The third gap of the optical lattice 6 cos 2x

An atom on the infinite line has H = −d²/dx² + V with V = 6 cos 2x, of period π, in recoil units. Bound the gap between bands 3 and 4.

Bounds are rounded outwards (lower ones down, upper ones up). Percentages, and bounds on the gap for this V, come from the printed numbers.

V is even, so by Floquet theory gap n lies between the levels aₙ and bₙ that grow out of cos nx and sin nx. Here they are a₃ and b₃, of antiperiod π. Adding the amplitudes gives V ≥ v = −6.

a₃ is the second level among cos x, cos 3x, cos 5x, …, where
V cos x = 3 cos x + 3 cos 3x
V cos 3x = 3 cos x + 3 cos 5x
V cos 5x = 3 cos 3x + 3 cos 7x
Twice the mean of f(H − E)g, for f and g up to cos 5x, is the matrix

  [4 − E, 3, 0]
  [3, 9 − E, 3]
  [0, 3, 25 − E]

At E = 9.923 its pivots in Gaussian elimination (exact in sign) are −5.92, 0.597 and −0.0110. As two are negative, min–max gives a₃ < 9.923. On the omitted waves H − E ≥ q² + v − E, where q ≥ 7 is the wave number. So the Schur complement is at least the matrix minus Σ uuᵀ/(q² + v − E), with u each wave's column of couplings. For the lower bound take E = 9.914:

omitted | u | denominator
cos 7x | (0, 0, 3) | 49 − 6 − 9.914 = 33.086

The entries that change are
(3, 3): 15.086 − 9/33.086 ≈ 14.81398

The pivots become −5.91, 0.608 and 0.00679. As only one is negative, a₃ ≥ 9.914.

b₃ is the second level among sin x, sin 3x, sin 5x, …, where
V sin x = −3 sin x + 3 sin 3x
V sin 3x = 3 sin x + 3 sin 5x
V sin 5x = 3 sin 3x + 3 sin 7x
Up to sin 5x the matrix is

  [−2 − E, 3, 0]
  [3, 9 − E, 3]
  [0, 3, 25 − E]

At E = 9.231 its pivots are −11.2, 0.570 and −0.0107. As two are negative, b₃ < 9.231. For the lower bound take E = 9.221:

omitted | u | denominator
sin 7x | (0, 0, 3) | 49 − 6 − 9.221 = 33.779

The entries that change are
(3, 3): 15.779 − 9/33.779 ≈ 15.51256

The pivots become −11.2, 0.581 and 0.0238. As only one is negative, b₃ ≥ 9.221.

So 0.683 ≤ a₃ − b₃ ≤ 0.702. With other numbers of waves in each sector:

waves | b₃ | a₃ | uncertainty/gap | time
2 | [8.92, 9.77] | [9.63, 10.41] | 235% | 2 ms
3 | [9.2218, 9.2307] | [9.9142, 9.9227] | 2.5% | 2 ms
4 | [9.223130, 9.223157] | [9.915504, 9.915530] | 0.0077% | 2 ms
5 | [9.22313284, 9.22313288] | [9.91550628, 9.91550632] | 1.2×10⁻⁵% | 2 ms

The gap therefore lies in [0.69237340, 0.69237348].

Perturbatively, a₃ − b₃ is about twice the amplitude for scattering from wave number −3 to 3. Keeping only forward steps:
−3 → −1 → 1 → 3: 3×3×3/(8×8) ≈ 0.422
Twice that is about 0.844, which is 1.22 times the true value.

Changing one amplitude:

amplitude of cos 2x | a₃ − b₃
1.5 | [0.0130, 0.0131]
3 | [0.100, 0.101]
6 | [0.692, 0.693]
12 | [3.32, 3.33]